Casimir inequalities for the spin-½ Heisenberg bond-alternating diamond chain

Each cell n ∈ ℤ has spins aₙ, bₙ and cₙ of length ½ (ħ = 1), and

H = Σₙ [4 (aₙ·bₙ + aₙ·cₙ) + 2 (bₙ·aₙ₊₁ + cₙ·aₙ₊₁) + bₙ·cₙ].

Bound the ground-state energy per cell, e, in exact rationals by adding angular momenta.

Bounds and percentage ranges are rounded outwards (lower ends down, upper ends up), but a fraction's decimal after ≈ is rounded to the nearest. The gap and percentages come from the printed bounds.

Averaged over n, let x = ⟨aₙ·bₙ + aₙ·cₙ⟩/2, y = ⟨bₙ·aₙ₊₁ + cₙ·aₙ₊₁⟩/2 and z = ⟨bₙ·cₙ⟩, so that e = 8x + 4y + z. A block here is two groups of spins, with one coupling inside each and one between them. The pairs in a group of total length A add up to [A(A + 1) − Σs(s + 1)]/2, and groups of lengths A ≥ B have a scalar product in [−B(A + 1), AB]. A block's lowest level, averaged over its images under the lattice's symmetries, is a linear inequality on the means, and a linear program combines these.

Single bonds give x ≥ −3/4, y ≥ −3/4 and z ≥ −3/4, so e ≥ −6 − 3 − 3/4 = −39/4 = −9.75.

Blocks of three spins:
- a₁·(b₁ + c₁) ≥ −½×(1 + 1), so x ≥ −1/2 (the last optimum had −3/4).
- a₂·(b₁ + c₁) ≥ −½×(1 + 1), so y ≥ −1/2 (was −3/4).
- (b₁ + c₁ + a₂)² ≥ 3/4 (spin ½ or more) puts its three pairs' sum at or above (3/4 − 3×3/4)/2, so 2y + z ≥ −3/4 (was −9/4).
Then e = 8x + 2y + (2y + z) ≥ −4 − 1 − 3/4 = −23/4 = −5.75. An optimal point is x = −1/2, y = −1/2, z = 1/4.

Blocks of up to four spins:
- a₂·(c₁ + b₂ + c₂) ≥ −½×(3/2 + 1), so 2x + y ≥ −5/4 (was −3/2).
- (a₁ + b₁ + c₁)² ≥ 3/4 (spin ½ or more) puts its three pairs' sum at or above (3/4 − 3×3/4)/2, so 2x + z ≥ −3/4.
Then e = (10/3)(2x + y) + (2/3)(2x + z) + (1/3)(2y + z) ≥ −25/6 − 1/2 − 1/4 = −59/12 ≈ −4.9167. An optimal point is x = −5/12, y = −5/12, z = 1/12.

Blocks of five spins:
- a₂·(b₁ + c₁ + b₂ + c₂) ≥ −½×(2 + 1), so x + y ≥ −3/4 (was −5/6).
Then e = 2(x + y) + 2(2x + y) + (2x + z) ≥ −3/2 − 5/2 − 3/4 = −19/4 = −4.75. An optimal point is x = −1/2, y = −1/4, z = 1/4. Such blocks of six gain nothing in x, y and z alone.

All two-group blocks of up to six among seven consecutive spins (ordered a₁, b₁, c₁, a₂, …), with 11 unknowns, stay at −19/4.

From above, take products of blocks in which two groups at full length are coupled to their least total spin. The projection theorem gives the moments, and a bond between blocks has their product. Periods of 1, 2 and 3 cells were searched.
- Single spins, repeated every cell: point a₁ up and b₁, c₁ down. Then x = −1/4, y = −1/4 and z = 1/4, so e ≤ −11/4 = −2.75.
- Pairs, repeated every cell: couple a₁ with b₁ to a singlet, so that ⟨a₁·b₁⟩ = −3/4; point c₁ up. Then x = (−3/4 + 0)/2 = −3/8, y = 0 and z = 0, so e ≤ −3.
- Up to five spins, repeated every cell: couple b₁ + c₁ (spin 1) with a₁ to total spin ½, pointing up, so that, for example, ⟨a₁·b₁⟩ = −1/2, ⟨bᶻ₁⟩ = 1/3 and ⟨aᶻ₁⟩ = −1/6. Then x = −1/2, y = −1/18 and z = 1/4, so e ≤ −143/36 ≈ −3.9722.

Numerically, locally translation-invariant density matrices on 11 spins certify e ≥ −4.3415 (0.9 s for the best cluster tried), and a matrix-product state of bond dimension 32 certifies e ≤ −4.3389 (0.7 s). The gap between the rational bounds −19/4 and −143/36 is 0.778, about 18% of |e| ≈ 4.3389. By the numerical bounds, the rational lower bound's own error is 52 to 53% of that gap.

The matrix-product state has x = −0.455, y = −0.237 and z = 0.250 (uncertified). Its excess over −19/4 is the sum of each inequality's slack times its multiplier:

inequality | slack | multiplier | product
x + y ≥ −3/4 | 0.058 | 2 | 0.116
2x + y ≥ −5/4 | 0.103 | 2 | 0.206
2x + z ≥ −3/4 | 0.090 | 1 | 0.090

These products, from the rounded means, add up to 0.412.

With coupling J on the z bonds, e = 8x + 4y + Jz. The inequalities above give:

J | optimal x, y, z | e ≥
0 to 2 | −1/2, −1/4, 1/4 | −5 + (1/4)J
2 to 6 | −3/8, −3/8, 0 | −9/2
6 to 16 | 0, 0, −3/4 | −(3/4)J